Band bottom of a hexagonal array of quantum dots with space group P6₃/mmc

A particle in the infinite continuum has H = −∇²/(4π²) + V. The cell is spanned by two unit vectors 120° apart and a perpendicular one of length 1.6. With centres in fractional coordinates, V = −0.2 in balls of radius 0.32 centred at (1/3, 2/3, 1/4) and (2/3, 1/3, 3/4); and V = 0 elsewhere. Bound its least energy E₀.

Bounds are rounded outwards (lower ones down, upper ones up), and each term in a sum's upper bound is rounded up. Percentage widths come from the printed numbers.

The balls fill f = 2×(4π/3)×0.32³/(1.6×√3/2) ≈ 0.1981153 of the cell. So ⟨V⟩ ≈ −0.0396231, its variance is σ² ≈ 0.0063546, and −0.2 ≤ E₀ ≤ −0.03962. Wave vectors are listed in the reciprocal basis, so exp(2πi G·r) is periodic for integers G = (h, j, l), and |G|² = (4/3)[h² + hj + j² + (75/256)l²]. The ground state is periodic, and every wave but the constant has kinetic energy t = |G|² ≥ 0.390625. Temple's bound is ⟨V⟩ − σ²/(0.390625 − 0.2 − ⟨V⟩) ≥ −0.0673. Capping all those t at 0.390625 lowers H to 0.390625 + V minus 0.390625 times the projector on the constant. So E is a lower bound if 0.390625 + V − E is positive, with harmonic mean at least 0.390625. At E = −0.06142 that mean is 1/(0.1981153/0.252045 + 0.8018847/0.452045) ≈ 0.390635.

The Fourier coefficients are V(G) = V f F S, where F = 3(sin x − x cos x)/x³ at x = 2π|G| × radius, and S is the mean of exp(−2πi G·r) over the centres. Let w sum |V(G)|² over a set of equivalent G, so that by Parseval the w total σ². Among the first shells, it vanishes for (0, 0, 1), (0, 0, 3) and (1, 1, 1). Off the constant, H ≥ t − 0.2, so by the Schur complement any E below 0.190625 with Σ w/(t − 0.2 − E) ≤ ⟨V⟩ − E is a lower bound. Try E = −0.04312, with F and w calculated from unrounded values:

G | count | t | x | F | S | w | w/(t − 0.15688) ≤
(1, 0, 0) | 6 | 4/3 | 2.32 | 0.555 | −0.5 | 0.0007254 | 0.000617
(0, 0, 2) | 2 | 1.5625 | 2.51 | 0.495 | −1 | 0.0007703 | 0.000549
(1, 0, 1) | 12 | 331/192 | 2.64 | 0.456 | −0.866 | 0.002936 | 0.001874
(1, 0, 2) | 12 | 139/48 | 3.42 | 0.226 | 0.5 | 0.000240 | 0.000088
(1, 1, 0) | 6 | 4 | 4.02 | 0.083 | 1 | 6.44×10⁻⁵ | 0.000017

The remaining 0.0016185, or 25% of σ², has t ≥ 931/192 and adds at most 0.000345. The total, 0.003490, is under ⟨V⟩ − E ≥ 0.003496, so E₀ ≥ −0.04312, which beats −0.06142.

In real space, cut out a ball of radius 0.493 around each dot, with a free (Neumann) wall, which can only lower the energy. These don't overlap, and H ≥ 0 between them. At E = −0.05771 the radial solution sin(qr)/r has q ≈ 2.3701, no node, and u′/u ≈ −0.6235 at r = 0.32. The outer solution, with decay rate 1.5094 and no slope at the wall, has the lower value −0.6237 there. Joined, they make a positive u with Hu ≥ Eu, so E₀ ≥ −0.05771, which is no better than −0.04312.

Now keep all waves below t = Λ, and write [g] for a function's matrix in them. Schur's bound subtracts ([V²] − [V]²)/(Λ − 0.2 − E) from [V]. Capping the kinetic energy at Λ replaces [V] by [1/(Λ + V − E)]⁻¹ − Λ + E, since a positive g is at least [1/g]⁻¹. Either way, E is a lower bound if t plus that matrix has no eigenvalue below E.

waves | Λ | Ritz (upper) | Schur | capped | width/(⟨V⟩ − E₀) | time
1 | 0.391 | −0.039 | −0.065 | −0.062 | 740% | 23 ms
23 | 2.90 | −0.04252 | −0.04329 | −0.04326 | 24% | 24 ms
43 | 4.39 | −0.04264 | −0.04305 | −0.04304 | 13% | 24 ms
135 | 8.85 | −0.04265 | −0.04285 | −0.04285 | 6.4% | 0.1 s
391 | 52/3 | −0.042716 | −0.042777 | −0.042777 | 2.0% | 0.9 s
989 | 31.1 | −0.042731 | −0.042755 | −0.042755 | 0.77% | 8.5 s

So −0.042755 ≤ E₀ ≤ −0.042731. The table's percentages take ⟨V⟩ − E₀ as 0.0031079. From 135 waves on, the width falls about as Λ^−1.7. The Ritz state has kinetic energy 0.0033, and 23% of its weight in the balls, which fill 20%.

Second-order perturbation theory has Σw/t ≈ 0.000544 + 0.000493 + 0.001703 + 0.000083 + 0.000016, plus at most 0.000334. Its energy, in [−0.04280, −0.04246], isn't placed on either side of E₀ by these bounds.

At other strengths:

V scaled by | ⟨V⟩ | capped, one wave | E₀ from 391 waves
−1 | 0.03962 | 0.02748 | [0.036831, 0.036885]
0.25 | −0.00991 | −0.01101 | [−0.010094, −0.010090]
1 | −0.03962 | −0.06142 | [−0.042777, −0.042716]
4 | −0.15849 | −0.52688 | [−0.2189, −0.2176]